Proving the ground-state spin of a linear bridge between formally t₂g⁴ and t₂g⁵ ions as the crystal field varies

The cluster has eight orbitals and 13 electrons, with model parameters in eV:
- ions A and B: orbitals xz, yz and xy at ε = −12.5, with xz raised by 0.5; U = 5, J = 0.8
- ligand L: orbitals x and y at ε = 0; no interaction
Each atom has Σ εᵢnᵢ + U Σ nᵢ↑nᵢ↓, plus Kanamori's (U − 5J/2)nᵢnⱼ − 2J Sᵢ·Sⱼ + J(c†ᵢ↑c†ᵢ↓cⱼ↓cⱼ↑ + h.c.) for each pair of its orbitals. The hopping −t Σσ (c†ᵢσ cⱼσ + h.c.) has t = 0.5 for A(xz)–L(x), A(yz)–L(y), B(xz)–L(x) and B(yz)–L(y).

Let H(λ) be this Hamiltonian with λ eV added to the levels of A(xz) and B(xz). E(S) is the finite model's lowest energy with 13 electrons and total spin S. Which spin is lowest at each point of 1 ≤ λ ≤ 3?

Lower bounds are rounded down, intervals where the spin is proved are rounded inwards, and those that contain a crossing outwards. Percentages come from the printed intervals.

Values on a grid prove nothing in between, but each E is a minimum of functions linear in λ, and so is concave. It therefore lies above the chord through any two lower bounds, between their points, and below the straight line ⟨H(λ)⟩ of any one trial state, whose slope is that state's occupation of the raised orbitals. The lower bounds below come from verified Cholesky factorizations (the numbers of multiplets are 168 for S = 1/2 and 56 for S = 3/2; 0.07 s in all), and the lines from the lowest state at each point, rounded upwards.

λ | E(1/2) ≥ | line above E(1/2) | E(3/2) ≥ | line above E(3/2)
1 | −56.2011 | −58.2293 + 2.0283λ | −56.2429 | −58.2673 + 2.0246λ
1.5 | −55.1886 | −58.2218 + 2.0223λ | −55.2319 | −58.2613 + 2.0197λ
1.6 | −55.0217 | −56.9652 + 1.2148λ | −55.0300 | −58.2601 + 2.0189λ
3 | −53.4129 | −56.7184 + 1.1019λ | −52.2093 | −58.2437 + 2.0116λ

The lines above E(3/2) from λ = 1 and 1.5 meet at λ ≈ 1.2245, at a height of −55.7882. The rival chord, under E(1/2), is at −55.7465 there and clears both ends too, so S = 3/2 on that whole interval. Between λ = 1.6 and 3, the chord under E(1/2) minus the line −58.2601 + 2.0189λ above E(3/2) goes from 0.00816 to −1.2095, which gives S = 3/2 from 1.6 up to 1.6093. Between λ = 3 and 1.6, the chord under E(3/2) minus the line −56.7184 + 1.1019λ above E(1/2) goes from 1.2034 to −0.07464, which gives S = 1/2 from 3 down to 1.682. The points were chosen one at a time, each near the middle of a long stretch that was still open. Using every interval's chords and the lines from its two ends, they decide this much:

point added | proved | share of the range left open
1 and 3 | S = 3/2 on (1, 1.06); S = 1/2 on (1.69, 3) | 32%
1.5 | S = 3/2 on (1, 1.55); S = 1/2 on (1.69, 3) | 7.0%
1.6 | S = 3/2 on (1, 1.6093); S = 1/2 on (1.6107, 3) | 0.070%

The quartet and the doublet cross somewhere in 1.6093 ≤ λ ≤ 1.6107. At λ = 1.6 their lines' slopes are 2.0189 and 1.2148, so raising λ favours the doublet.